Random pinning in a harmonic triangular bilayer: the zero-point energy

Atoms of mass 1 on the infinite triangular bilayer (one layer directly above the other) have one displacement x each. A site has 6 in-plane bonds and 1 interlayer bond. A bond costs ½K(x_i − x_j)², with K = 1 (in-plane) and 3 (interlayer), and each site has a tether ½x². Independently, with probability 1/2, each tether is removed.
Bound the quantum ground-state energy per atom, e, with ħ = 1.

Bounds and ranges, including those in percent, are rounded outwards (lower ends down, upper ends up). Gaps and other percentages come from the printed bounds.

Let ξ = 1 or 0 be the factor on a tether's stiffness, so that ξ_k = ⟨ξᵏ⟩ = 1/2 for every k ≥ 1. With D the force-constant matrix in mass-weighted coordinates, e = ½ tr √D per atom. This is 1.544829 to 1.544830 if every ξ = 1, and 1.453540 to 1.453564 if every ξ = 0. It is jointly concave in the ξ's and, as a trace norm, jointly convex in their square roots. By Jensen's inequality, the uniform crystal with ξ = 1/2 gives e ≤ 1.5006, and that with ξ = 1/4 = ⟨√ξ⟩² gives e ≥ 1.4775. Raising one ξ lowers D^(−1/2), and with it the slope of e in any other, so e is also concave in the probability. Two pure domains thus give e ≥ 1/2 × 1.544829 + 1/2 × 1.453540 ≥ 1.4991.

At most μ₀ = 1 mode per atom can have ω > 0. The moments μ_k = tr Dᵏ per atom are sums over closed walks on the atoms. Staying has the weight (9 + ξ)/m, and stepping along a bond −K/m. Using one tether j times brings a factor ξ_j:
μ₁ = 9 + ξ₁ = 19/2
μ₂ = 96 + 18ξ₁ + ξ₂ = 211/2
μ₃ = 1122 + 288ξ₁ + 27ξ₂ + ξ₃ = 1280
μ₄ = 13914 + 4488ξ₁ + 546ξ₂ + 30ξ₁² + 36ξ₃ + ξ₄ = 16457

Now 2e sums ω over the modes, and μ_k sums ω²ᵏ. By Hölder's inequality, e ≤ ½√(μ₀μ₁) ≤ 1.5412 and e ≥ ½√(μ₁³/μ₂) ≥ 1.4253. Polynomials that are nonnegative for ω ≥ 0 and have no odd power beyond ω, summed over the modes, do better:
(ω − 3)⁴(ω² + 12ω + 45) = ω⁶ − 45ω⁴ + 1215ω² − 3888ω + 3645 ≥ 0, so 7776e ≤ 3645μ₀ + 1215μ₁ − 45μ₂ + μ₃, or e ≤ 1.5073.
ω(ω − 3)²(ω − 4)²(61ω³ + 854ω² + 4309ω + 8232) = 61ω⁸ − 3194ω⁶ + 64621ω⁴ − 762480ω² + 1185408ω ≥ 0, so 2370816e ≥ 762480μ₁ − 64621μ₂ + 3194μ₃ − 61μ₄, or e ≥ 1.4807.

Such polynomials with n double roots need the moments up to μ_2n, and the best roots are Gauss nodes. The moments are exact, from an expansion in the fluctuations of ξ with the listed number of terms.
n | μ_2n/μ_(2n−1) | terms | e ≥ | e ≤ | gap/upper bound | seconds from n − 1 to n
2 | 12.9 | 41 | 1.4860 | 1.5050 | 1.3% | 0.003
3 | 13.7 | 163 | 1.4951 | 1.5009 | 0.39% | 0.006
4 | 14.2 | 626 | 1.49791 | 1.50010 | 0.15% | 0.009
5 | 14.4 | 2324 | 1.49896 | 1.49987 | 0.061% | 0.02
6 | 14.6 | 8471 | 1.49939 | 1.49980 | 0.027% | 0.07
8 | 14.8 | 108203 | 1.499676 | 1.499765 | 0.0059% | 1
10 | 14.9 | 1337836 | 1.499739 | 1.499760 | 0.0014% | 20
In all, 1.499739 ≤ e ≤ 1.499760.

The random mixture lies 0.036% to 0.039% above two pure domains. At other probabilities, with n = 9:
probability | μ₁ | μ₂ | e ≥ | e ≤ | excess over domains
0.1 | 9.9 | 113.1 | 1.535865 | 1.535873 | 0.010% to 0.012%
0.25 | 9.75 | 110.25 | 1.522373 | 1.522388 | 0.023% to 0.026%
0.75 | 9.25 | 100.75 | 1.476763 | 1.476891 | 0.025% to 0.036%
0.9 | 9.1 | 97.9 | 1.462754 | 1.463005 | 0.004% to 0.023%